An electron in a layer with a Coulomb-like wall potential and a magnetic field: local-energy bounds

In effective atomic units, H = −½ d²/dz² − 1/z + 8z² acts in the 1D continuum region 0 < z < 1, with ψ = 0 on both walls. A magnetic field B = 4 lies in the plane of the walls, and the momentum along them centres its parabola at z = 0. Bound E, the lowest level, from both sides.

Bounds, including intermediate ones, are rounded outwards (lower ones down, upper ones up). Gaps and shortfalls come from the printed numbers.

The term 8z² is at least 0. Removing the wall at z = 1 lowers every level, to the Coulomb level n = 1, so E ≥ −1²/(2·1²) = −0.5000. A share 0.32 of the kinetic energy holds −1/z above its level n = 1, −0.5/0.32. The other 0.68 sees the empty cavity, whose lowest level exceeds 4.934, so E ≥ 0.68·4.934 − 0.5/0.32 ≥ 1.792. The tangent 1/z ≤ (3/32)/z² + 8/3 turns the empty cavity's Bessel order 1/2 into 1/4. That function's first positive zero exceeds 2.78, so E ≥ 2.78²/2 − 8/3 ≥ 1.197.

Put z = x and write ψ = f(x). On 0 < x < 1,
  Hf = [−x f″ − (2 − 16x³)f]/(2x).
The boundary conditions are f(0) = 0 and f(1) = 0. If f > 0 inside, E lies between the extremes of the local energy e = Hf/f (Barta). For e to stay finite, f needs f″(0) = −2f′(0) and f″(1) = 0.

For f = a₀ + a₁x + a₂x² + a₃x³ + a₄x⁴ that means a₀ = 0, a₁ + a₂ = 0, a₀ + a₁ + a₂ + a₃ + a₄ = 0 and a₂ + 3a₃ + 6a₄ = 0, so f = 3x − 3x² − x³ + x⁴ = x(1 − x)(3 − x²). Then e = (6 + x + 24x² − 8x⁴)/(3 − x²), which is least at x = 0 and greatest at x = 1, so 2 ≤ E ≤ 11.5.

Degree 5 allows:
  f = x(1 − x)(7 − 9x² + 5x³) = 7x − 7x² − 9x³ + 14x⁴ − 5x⁵,
  f′ = 7 − 14x − 27x² + 56x³ − 25x⁴,
  f″ = −14 − 54x + 168x² − 100x³,
  2x·Hf = 68x² − 150x³ + 184x⁴ − 102x⁵ − 144x⁶ + 224x⁷ − 80x⁸,
  e = (34 − 41x + 51x² − 72x⁴ + 40x⁵)/(7 − 9x² + 5x³).
Expand both polynomials in x^j(1 − x)^(5 − j):
j | numerator | denominator | ratio
0 | 34 | 7 | 4.86
1 | 129 | 35 | 3.69
2 | 227 | 61 | 3.72
3 | 247 | 48 | 5.15
4 | 87 | 18 | 4.83
5 | 12 | 3 | 4.00
The denominators are positive, so f has no other zero and e is a weighted mean of the ratios. Rows 1 and 3, rounded outwards, prove 3.68 ≤ E ≤ 5.15. Subdivision sharpens that to 4.00 ≤ E ≤ 4.86, with e least at x = 1.

Degree 10 does better:
  f = x(1 − x)(53 − 58x² − 9x³ + 45x⁴ + 28x⁵ − 66x⁶ + 35x⁷ − 6x⁸) = 53x − 53x² − 58x³ + 49x⁴ + 54x⁵ − 17x⁶ − 94x⁷ + 101x⁸ − 41x⁹ + 6x¹⁰,
  f′ = 53 − 106x − 174x² + 196x³ + 270x⁴ − 102x⁵ − 658x⁶ + 808x⁷ − 369x⁸ + 60x⁹,
  f″ = −106 − 348x + 588x² + 1080x³ − 510x⁴ − 3948x⁵ + 5656x⁶ − 2952x⁷ + 540x⁸,
  2x·Hf = 454x² − 472x³ − 330x⁴ − 446x⁵ + 3054x⁶ − 4684x⁷ + 3614x⁸ − 730x⁹ − 1516x¹⁰ + 1616x¹¹ − 656x¹² + 96x¹³,
  e = (227 − 9x − 174x² − 397x³ + 1130x⁴ − 1212x⁵ + 595x⁶ + 230x⁷ − 528x⁸ + 280x⁹ − 48x¹⁰)/(53 − 58x² − 9x³ + 45x⁴ + 28x⁵ − 66x⁶ + 35x⁷ − 6x⁸).
Expand both polynomials in x^j(1 − x)^(10 − j):
j | numerator | denominator | ratio
0 | 227 | 53 | 4.2830
1 | 2261 | 530 | 4.2660
2 | 9960 | 2327 | 4.2802
3 | 25127 | 5887 | 4.2682
4 | 40393 | 9488 | 4.2573
5 | 43557 | 10217 | 4.2632
6 | 31946 | 7504 | 4.2572
7 | 15935 | 3748 | 4.2516
8 | 5244 | 1230 | 4.2634
9 | 1032 | 242 | 4.2645
10 | 94 | 22 | 4.2727
Rows 7 and 0, rounded outwards, prove 4.2516 ≤ E ≤ 4.2831. Subdivision sharpens that to 4.2588 ≤ E ≤ 4.2831, with e least near x = 0.67.

The next level is Δ ≈ 14.9 higher. Polynomials fitted to flatten e about a numerical solution's energy, checked exactly, give:
degree | lower | upper | gap/Δ | seconds
6 | 3.97 | 4.69 | 0.048 | 0.008
8 | 4.243 | 4.287 | 0.0030 | 0.01
10 | 4.26433 | 4.26519 | 5.8e-5 | 0.02
12 | 4.264746 | 4.264769 | 1.5e-6 | 0.02
15 | 4.26475771 | 4.26475791 | 1.3e-8 | 0.03

At E ≈ 4.265 the eigenfunction's series begins x − x² − 1.09x³ + 0.892x⁴ + 1.17x⁵, and f/53 begins x − x² − 1.09x³ + 0.925x⁴ + 1.02x⁵. The printed f of degree 10 has ⟨z⟩ ≈ 0.4344, against 0.4345 for the eigenfunction (both uncertified). Its bounds are 0.0016 Δ apart, while its mean energy is only 8.6e-8 Δ above E (from unrounded values). The comparison bounds fall short of the best upper bound by 0.32 Δ (free atom), 0.17 Δ (shared kinetic energy) and 0.21 Δ (inverse-square tangent).

The lowest level of H + gz is concave in g, with slope ⟨z⟩. Local-energy bounds put it above 4.308185 at g = 0.1, above 4.221288 at g = −0.1 and below 4.264758 at g = 0. The two chords give 0.43427 ≤ ⟨z⟩ ≤ 0.43470.